A moment hierarchy for Fe₈ as a butterfly with four outer sites

All 8 sites are Fe³⁺ (s = 5/2). H = Σ J Sᵢ·Sⱼ over 13 bonds (model values, cm⁻¹):
J = 120 on 1–3, 1–4, 2–3, 2–4
J = 35 on 3–5, 3–7, 4–6, 4–8
J = 20 on 1–2
J = 15 on 1–5, 1–6, 2–7, 2–8
It has 1,679,616 states and 4 site symmetries. Enclose its ground-state energy E₀.

Bounds, including those in the coupled state's steps, are rounded outwards (lower ones down, upper ones up). Gaps and percentages come from the printed bounds.

Luttinger–Tisza. As a matrix, J + diag(μ) ⪰ 0 for μ = 190 on {1,2}, 310 on {3,4} and 20 on {5,6,7,8}. Then H + ½Σ μSᵢ² is a sum of squares, and E₀ ≥ −½Σ μ s(s+1) = −½(2×190×8.75 + 2×310×8.75 + 4×20×8.75) ≥ −4725.0. With s² instead, unentangled states have ⟨H⟩ ≥ −3375.0.

Or split H into solvable pieces and their symmetry images, and add up the minima. S(A) sums the spins on the sites A:
  20 S₃·S(1,2,5,7) ≥ −20×(5/2)×(10 + 1) = −550; likewise S₄·S(1,2,6,8)
  75 S(1,2)·S(3,4) ≥ −75×5×(5 + 1) = −2250
  5 S(1,2,3)² ≥ 5×(1/2)×(3/2) = 3.75; likewise S(1,2,4)²
  7.5 S(1,3,5)² ≥ 7.5×(1/2)×(3/2) = 5.625; likewise S(1,4,6)², S(2,3,7)² and S(2,4,8)²
Pairs in several pieces get their full J: 2×10 = 20 on 1–2; 75 + 20 + 15 + 10 = 120 on 1–3; 20 + 15 = 35 on 3–5 (and pairs equivalent by symmetry). Subtract the squares' s(s+1) terms, 120×8.75 = 1050. So E₀ ≥ −2×550 − 2250 + 2×3.75 + 4×5.625 − 1050 = −4370. Luttinger–Tisza's optimum would make 75 S(1,2)·S(3,4) ≈ −2625, below its minimum.

From above, couple spins of sizes a and b to c (a ⊗ b → c), step by step. In a coupled state Sᵢ acts as gᵢS(A) (projection theorem), with g = 1 at first. Joining A to B adds the energy K times the product S(A)·S(B), where K = Σ J gᵢgⱼ over the bonds between them:
  Align S(1,2,5) to 15/2: g = 1/3, inner bonds 20×6.25 + 15×6.25 = 218.75.
  Align S(6,8) to 5: g = 1/2.
  S(1,2,5) with S₃, 15/2 ⊗ 5/2 → 5: product (30 − 63.75 − 8.75)/2 = −21.25, K = 2×120×(1/3) + 35×(1/3) = 275/3, energy −23375/12; g scales by (63.75 − 21.25)/30 = 17/12 and −5/12.
  S(1,2,3,5) with S(6,8), 5 ⊗ 5 → 10: product (110 − 30 − 30)/2 = 25, K = 2×15×(17/36)×(1/2) = 85/12, energy 2125/12; g scales by 1/2 and 1/2.
  S(1,2,3,5,6,8) with S₄, 10 ⊗ 5/2 → 15/2: product (63.75 − 110 − 8.75)/2 = −27.5, K = 2×120×(17/72) + 2×35×(1/4) = 445/6, energy −24475/12; g scales by (110 − 27.5)/63.75 = 22/17 and −5/17.
  S(1…6,8) with S₇, 15/2 ⊗ 5/2 → 10: product (110 − 63.75 − 8.75)/2 = 18.75, K = 15×(11/36) + 35×(−55/204) = −165/34, energy < −90.99.
So E₀ ≤ 218.75 − 23375/12 + 2125/12 − 24475/12 − 90.99 < −3682.6, with S = 10.

Matrix-product states of spin 10 keeping 10, 30 and 80 multiplets (1 s) certify E₀ ≤ −3838.8, −3841.63 and −3841.63. From below, minimize ⟨H⟩ over moments that obey ⟨O†O⟩ ≥ 0 for O in a growing span of operators, and two commutator conditions that any ground state meets. Quadratics are Sᵢ·Sⱼ, Sᵢ×Sⱼ and the symmetric traceless tensors SᵢᵃSⱼᵇ (also with i = j). Gaps are relative to the best trial energy, −3841.63:
  the identity and the 8 spins, which is Luttinger–Tisza with the best μ (10 moments, <0.1 s): E₀ ≥ −4725.0, gap 23%
  + quadratics on the 13 bonds (81 moments, <0.1 s): E₀ ≥ −3858.1, gap 0.43%
  + quadratics on 26 pairs within distance 2 (128 moments, 0.2 s): E₀ ≥ −3847.7, gap 0.16%
  + quadratics on all 28 pairs (128 moments, 0.2 s): E₀ ≥ −3847.5, gap 0.15%
  + ⟨[H, Sᵢ·Sⱼ×Sₖ]⟩ = 0 (128 moments, 0.2 s): E₀ ≥ −3847.4, gap 0.15%
  + ⟨[O†, [H, O]]⟩ ≥ 0 (128 moments, 0.8 s): E₀ ≥ −3846.3, gap 0.12%
  + Sᵢ(Sⱼ·Sₖ) and Sᵢ·Sⱼ×Sₖ on connected sites (645 moments, 2 s): E₀ ≥ −3841.80, gap 0.0044%
So −480.225 ≤ E₀/8 ≤ −480.203. Entanglement gains at least −3375 + 3841.63 = 466.63 cm⁻¹, and the enclosure's width, 0.17, is 0.036% of that.

The quadratics gain 877.5 in reaching −3847.5. That bound falls to −3910.9 (7% of the gain lost) without Sᵢ·Sⱼ, falls to −4447.7 (68% of the gain lost) without Sᵢ×Sⱼ and barely changes without the tensors.

Uncertified mean ⟨Sᵢ·Sⱼ⟩ in the last relaxation (trial state in brackets), for 24 of the 28 pairs:
  distance 1: 6.25 (6.25) on 1–2, −7.25 (−7.25) on 4 pairs like 1–3, 5.50 (5.50) on 4 pairs like 1–5, −5.82 (−5.82) on 4 pairs like 3–5
  distance 2: 5.50 (5.50) on 4 pairs like 1–7, 6.16 (6.16) on 3–4, −5.35 (−5.36) on 4 pairs like 3–6
  distance 3: 6.20 (6.20) on 2 pairs like 5–8
The pieces' gap of 14% arises as the trial state's unrounded correlations give 20 S₃·S(1,2,5,7) ≈ −523 against −550, 75 S(1,2)·S(3,4) ≈ −2176 against −2250, 5 S(1,2,3)² ≈ 49 against 3.75 and 7.5 S(1,3,5)² ≈ 83 against 5.625.

With ⟨H⟩ at most the trial energy, quadratics and commutators certify that in any ground state ⟨Sᵢ·Sⱼ⟩ on 1–2 is in [6.18, 6.25], out of [−8.75, 6.25]. Likewise 105.2 ≤ S(S+1) ≤ 110.4, so the total spin is 10.